Three proposed lower bounds for masses 3, 1 and ∞ and charges −1, −3/4 and 2

In the 3D continuum (ħ = 1), three particles with masses 3, 1 and ∞ and charges −1, −3/4 and 2 have
H = p₁²/6 + p₂²/2 + 3/(4r₁₂) − 2/r₁₃ − 3/(2r₂₃).
E is the bottom of the spectrum, with particle 3 fixed.
Test these claims.
(a) The exact ground state has ⟨1/r₁₂⟩ ≥ 1/(⟨r₁₃⟩ + ⟨r₂₃⟩), and 1s orbitals have ⟨r⟩ = 1/4 and 1, so E ≥ −57/8 + (3/4)/(1/4 + 1).
(b) 1/r₁₂ ≥ 1/(r₁₃ + r₂₃) ≥ (1/r₁₃ + 1/r₂₃)/4 lowers both attractions by 3/16, so E ≥ −3·(29/16)²/2 − (21/16)²/2.
(c) Particle 1 has at least −6, and screens particle 2's attraction from 3/2 to 3/4, so E ≥ −6 − 1·(3/4)²/2.

Final and intermediate bounds are rounded outwards (lower ones down, upper ones up) unless marked otherwise, with their coefficients rounded in the safe direction. The gap comes from the printed bounds.

1. A trial state. Any state's mean energy bounds E from above. Put r₁₂ = x + y, r₁₃ = x + z, r₂₃ = y + z, with volume r₁₂r₁₃r₂₃ dx dy dz. For the weight exp(−αx − βy − γz), let Π = αβγ. In units of 1/Π³, the overlap (the integral of 1) is 2(α + β + γ)(αβ + αγ + βγ) − 4Π, and the integral of 1/r₁₂ is 2α²β² + (α + β + γ)Π. By parts, ψ = e^(−F) has ⟨p²⟩ = ⟨∇²F⟩/2. Take ψ = exp(−7r₁₃/2 − r₂₃/2).
ψ² has (α, β, γ) = (7, 1, 8), Π = 56 and overlap 2·16·71 − 4·56 = 2048. 1/r₁₂ gives 2·7² + 896 = 994, 1/r₁₃ gives 2·56² + 896 = 7168 and 1/r₂₃ gives 2·8² + 896 = 1024.
Then p₁² gives (7/2)·7168 = 25088 and p₂² gives (1/2)·1024 = 512. The kinetic energy is (1/6)·25088 + (1/2)·512 = 13312/3 and the net attraction is −(3/4)·994 + 2·7168 + (3/2)·1024 = 30253/2.
Multiplying the exponents by λ gives ⟨H⟩ ≤ 2.1667λ² − 7.3859λ. At λ ≈ 1.704, E ≤ −7.3859²/(4·2.1667) ≤ −6.294.

2. A bound that holds. Without 3/(4r₁₂) the ground state is exp(−6r₁₃ − 3r₂₃/2), at −6 − 9/8 = −57/8, and the next level is 27/32 higher. The bare ground state has ⟨r₁₂⟩ = 3/12 + 3/3 − (3·6² + 7·6·(3/2) + 3·(3/2)²)/(2·(15/2)³) ≤ 1.040, so by Cauchy–Schwarz 3/(4r₁₂) is at least (3/4)/1.040 times its projector. That lifts this one state and leaves the next level where it is.
E ≥ −57/8 + min((3/4)/1.040, 27/32) = −333/52 ≥ −6.404.

3. The claims.
(a) comes to −6.525. That's true, as E ≥ −6.404, but the argument fails. Those radii belong to the bare orbitals, and nothing here bounds the exact state's.
(b) comes to −5.790 (rounded down), and is false: the trial state lies at least 0.504 below it. The second inequality is reversed: at the radii 1/6 and 4/3 its sides are 0.667 and 1.69.
(c) comes to −6.282 (rounded down), and is false: the trial state lies at least 0.012 below it. By Newton's theorem 3/(4r₂₃) is the most that a spherical cloud can repel, so this is an upper bound.

Result: −6.404 ≤ E ≤ −6.294. The gap is 1.7% of the trial state's total binding, 6.294.